Is there a gap in a qutrit chain with the moves 022 ↔ 202 ↔ 220 and 100 ↔ 112?

Each site of an infinite chain has the states |0⟩, |1⟩, |2⟩, and H = Σhᵢ, where hᵢ acts on 3 consecutive sites as P₁ + 3P₂ + P₃, with orthogonal projectors on
P₁: 3|022⟩ − 2|202⟩ + |220⟩
P₂: |100⟩ − |112⟩
P₃: |012⟩
Bound Δ, the infimum of the positive spectrum over all finite defects and domain walls between zero-energy states.

All bounds are rounded outwards (lower ones down, upper ones up). The percentage width comes from the printed bounds, as does the percentage after “at least”, which is rounded down.

The moves conserve the count N(1) − N(2). Up to period 3, the repeating patterns on which no term acts are 0, 1, 2, 01, 12, 002, 011, 021 and 122.

Upper bounds. H maps a finite defect in such patterns only to other shapes and positions of it, and any positive level among these is at least Δ (z is the Bloch phase per step, tried at ±1). A search of hundreds of defects for low levels gave these examples:
- …111 000… and …111 2 000… form a closed class, which stays in place. On it 2H = [[3,−3], [−3,3]]. Here there is 1 zero mode, and the next level is 3.
- …222 0 222… only hops, in steps of 1. On it 14H = 14 − 8z − 8z⁻¹ + 3z² + 3z⁻². At z = 1 this is 2/7.
- …111 02222 111… belongs to a closed class of 41 shapes, which stays in place. Here there are 10 zero modes, and the next level is at most 0.1415.
- …111 002002… reaches more than 1000 shapes. Keeping 3, 10, 40, 200, 1000 of them, always adding the narrowest neighbour (widths up to 3, 5, 6, 9, 11), and minimizing ⟨H²⟩/⟨H⟩, which ignores zero modes, gives Δ ≤ 0.665, 0.332, 0.138, 0.111, 0.104.

On 4 sites, h₁+h₂ splits the strings on which it acts into connected classes:
0012 (and 5 more with this spectrum): 1
0022 0202 0220 2020 2200: [[9,−6,3,0,0], [−6,4,−2,0,0], [3,−2,10,−6,3], [0,0,−6,4,−2], [0,0,3,−2,1]]/14, eigenvalues 0 (×3), 11/14, 17/14
0100 0112 (and 5 more with this spectrum): [[3,−3], [−3,3]]/2, eigenvalues 0, 3
0221 2021 2201 (and 1 more with this spectrum): [[9,−6,3], [−6,4,−2], [3,−2,1]]/14, eigenvalues 0 (×2), 1
0222 2022 2202 2220: [[9,−6,3,0], [−6,13,−8,3], [3,−8,5,−2], [0,3,−2,1]]/14, eigenvalues 0 (×2), 3/7, 11/7

On 5 sites, h₁+h₂+h₃ has these lowest classes:
the 10 strings connected to 00222: eigenvalues 0 (×4), 0.271, 0.472, 0.645, 1.09, …
01022 01202 01220: [[9,−6,3], [−6,18,−2], [3,−2,15]]/14, characteristic polynomial (x − 1)(14x² − 28x + 9), eigenvalues (14 − √70)/14, 1, (14 + √70)/14
02221 20221 22021 22201 (and 1 more with this spectrum): [[9,−6,3,0], [−6,13,−8,3], [3,−8,5,−2], [0,3,−2,1]]/14, eigenvalues 0 (×2), 3/7, 11/7
02222 20222 22022 22202 22220: [[9,−6,3,0,0], [−6,13,−8,3,0], [3,−8,14,−8,3], [0,3,−8,5,−2], [0,0,3,−2,1]]/14, characteristic polynomial x²(14x − 11)(98x² − 217x + 55), eigenvalues 0 (×2), (31 − √521)/28, 11/14, (31 + √521)/28
10012 11212: [[5,−3], [−3,3]]/2, characteristic polynomial 2x² − 8x + 3, eigenvalues (4 − √10)/2, (4 + √10)/2
10022 10202 10220 11222 12020 12200: [[30,−6,3,−21,0,0], [−6,4,−2,0,0,0], [3,−2,10,0,−6,3], [−21,0,0,21,0,0], [0,0,−6,0,4,−2], [0,0,3,0,−2,1]]/14, characteristic polynomial x³(98x³ − 490x² + 587x − 186), eigenvalues 0 (×3), 0.517, 1.08, 3.40

Lower bounds. Let εₘ be the least nonzero level of m consecutive terms with open ends. Terms more than 2 apart commute, so their products are ≥ 0, and ‖h‖ ≤ 3. Squaring the block and adding its translates, as Knabe did, then gives Δ ≥ (mεₘ − 2² × 3)/(m − 2), which no length below makes positive. More flexibly, a semidefinite program makes Σᵢⱼhᵢhⱼ/(m − |i − j|) − γΣhᵢ/m + Y⊗1 − 1⊗Y ≥ 0 on the block, where Y acts on the excited states of m − 1 terms, within each class of strings that they connect. Over all translates Y cancels and only distant products are missing, so H² ≥ γH and Δ ≥ γ.
m | largest matrix | εₘ ≥ | in the class of | unknowns in Y | γ | seconds
3 | 10 | 0.2709 | 00222 | 20 | fails (≈ −0.51) | 0.06
4 | 20 | 0.1728 | 100222 | 116 | fails (≈ −0.14) | 0.1
5 | 35 | 0.1451 | 1000222 | 606 | fails (≈ −0.018) | 0.7
6 | 70 | 0.1132 | 10002222 | 3046 | 0.0424 | 20

What mattered at m = 6. Each version of that inequality is limited by a worst block state (uncertified), whose products at distance 0, 1, … add up to about the best γ, in units of its energy. With Y = 0 it has 14, ≈0, 61, 1, 20, 4% of its energy on successive terms, whereas Y forces equal shares.
version | % of its energy in the leading parts of h | products by distance | γ
Y = 0 | P₃: 61, P₁: 24, P₂: 15 | 1.293, −0.045, −1.580, 0.0001, 0.088, 0.001 | none
no products beyond distance 2 | P₁: 100, the rest: <1 | 1.001, −0.335, −0.841 | none
full | P₁: 99, P₃: 1, P₂: <1 | 1.0101, −0.3119, −0.7182, 0.0412, 0.0207, 0.0006 | 0.0424

So 0.0424 ≤ Δ ≤ 0.104, a width of 59% of the upper bound. The level ε₆ exceeds Δ by at least 8.8%.